A spin-4 Bose gas with collision energies 1, 0, 3, 0, 7: bounds for all particle numbers

N bosons of spin f = 4 share one spatial mode, so each has 9 states. With n_F the number of pairs of total spin F = 0, 2, 4, 6, 8,
H = n₀ + 3 n₄ + 7 n₈.
Bound the ground-state energy E_N for every N, and the energy per pair e = lim 2E_N/N².

Bounds are rounded outwards (lower ones down, upper ones up). Gaps and percentages come from the printed numbers.

The energy per pair is linear in the fractions x_F of pairs with each F, and any condensate bounds it from above. In one Zeeman state the x_F are squared Clebsch–Gordan coefficients, and the energies are about 7 for |4⟩, 3.733 for |3⟩, 3.959 for |2⟩, 3.281 for |1⟩ and 3.262 for |0⟩. The lowest has x = (1/9, 100/693, 162/1001, 20/99, 490/1287). Among all superpositions of two Zeeman states, the following have the two lowest interior minima. The state √p |3⟩ + √(1 − p) |−2⟩ has (56/15) p² + (2831/715) (1 − p)² + (692/715) p(1 − p), which is at most 2.1633 at p = 0.517. The state √p |3⟩ + √(1 − p) |−1⟩ has (56/15) p² + (3284/1001) (1 − p)² + (284/143) p(1 − p), which is at most 2.2399 at p = 0.455. Varying all 9 amplitudes gives e ≤ 2.0740, with x ≈ (0.001, 0.200, 0.104, 0.443, 0.252).

For k = 1, …, 8, the rank-k multipole's square, N + 2 Σ R_k(F) n_F with the 6j symbol R_k(F) = 9{4 4 F; 4 4 k}, isn't negative. So G_k = Σ R_k(F) x_F ≥ −1/(N − 1), which tends to 0. Minimizing over the x_F under such conditions bounds e from below. Start from e ≥ 0 at x₂ = 1, and each time impose the violated one that gains most. Bounds come from the unrounded minima.
1. G₃ = (−770 x₀ − 167 x₂ + 365 x₄ − 119 x₆ + 196 x₈)/770 is −0.217 there. Imposing G₃ ≥ 0 gives e ≥ 0.7376, at x₄ = 119/484 and x₆ = 365/484. In its place, G₁ (which was −0.85) would give no gain, G₄ (which was −0.15) would give no gain and G₆ (which was −0.51) would give no gain.
2. G₁ = (−20 x₀ − 17 x₂ − 10 x₄ + x₆ + 16 x₈)/20 is −0.0852 there. Imposing G₁ ≥ 0 gives e ≥ 1.1258, at x₄ = 28/143, x₆ = 8/11 and x₈ = 1/13. In its place, G₂ (which was −0.42) would give 0.8499.
3. G₂ = (1540 x₀ + 883 x₂ − 230 x₄ − 791 x₆ + 784 x₈)/1540 is −4/11 there. Imposing G₂ ≥ 0 gives e ≥ 2.0644, at x₂ ≈ 0.202, x₄ ≈ 0.103, x₆ ≈ 0.444 and x₈ ≈ 0.251.
All 8 now hold. As Σ x_F = 1,
x₀ + 3 x₄ + 7 x₈ = 2657/1287 + (368/65) G₃ + (5846/2145) G₁ + (302/117) G₂ + (678/143) x₀,
so for every N, (2657/1287) N(N − 1) − (14116/1287) N ≤ 2E_N ≤ 2.0740 N(N − 1).

Unrounded, the best condensate has G₁ ≈ 0, G₂ ≈ 0.0013, G₃ ≈ 0, G₄ ≈ 0.13, G₅ ≈ 0.25, G₆ ≈ 0.030, G₇ ≈ 0.11, G₈ ≈ 0.12. With its energy rounded up to 2.0740, the excess of 0.0096 over 2.0644 comes from the certificate's terms (multiplier times value in the unrounded state), led by (678/143)·0.00129 for x₀ (64%) and (302/117)·0.00129 for G₂ (35%). The other 1% is rounding.

Any q of the bosons have at least the q-particle ground energy, so that energy per pair also bounds e. It can be taken for the plain H, or after subtracting the best multiples of the G_k.
q | levels | e ≥, plain | e ≥, with G_k | gap | time
2 | 5 | 0.0000 | 2.0644 | 0.80% | 1 ms
3 | 13 | 0.3758 | 2.0644 | 0.80% | 80 ms
4 | 33 | 0.5247 | 2.0644 | 0.80% | 0.2 s
6 | 151 | 1.0440 | 2.0644 | 0.80% | 0.3 s
8 | 526 | 1.3386 | 2.0644 | 0.80% | 0.8 s
Gaps are shares of 49/15 − 2.0740, the gain over the mean pair energy. So 2.0644 ≤ e ≤ 2.0740. With the energy capped at that upper bound, the linear program proves that the optimal condensate has x₀ ≤ 0.003 and a spin per boson, √(20 G₁), of at most 0.27.

At finite N, the bounds on E_N are:
N | ≥ (same certificate) | ≥ (linear program at this N) | ≤ (diagonalization) | ≤ (condensate)
6 | −2.0 | 0.6 | 15.7 | 31.2
8 | 13.9 | 14.0 | 37.5 | 58.1
9 | 24.9 | 24.9 | 48.9 | 74.7
12 | 70.4 | 70.4 | 104.5 | 136.9
16 | 159.9 | 159.9 | 204.7 | 248.9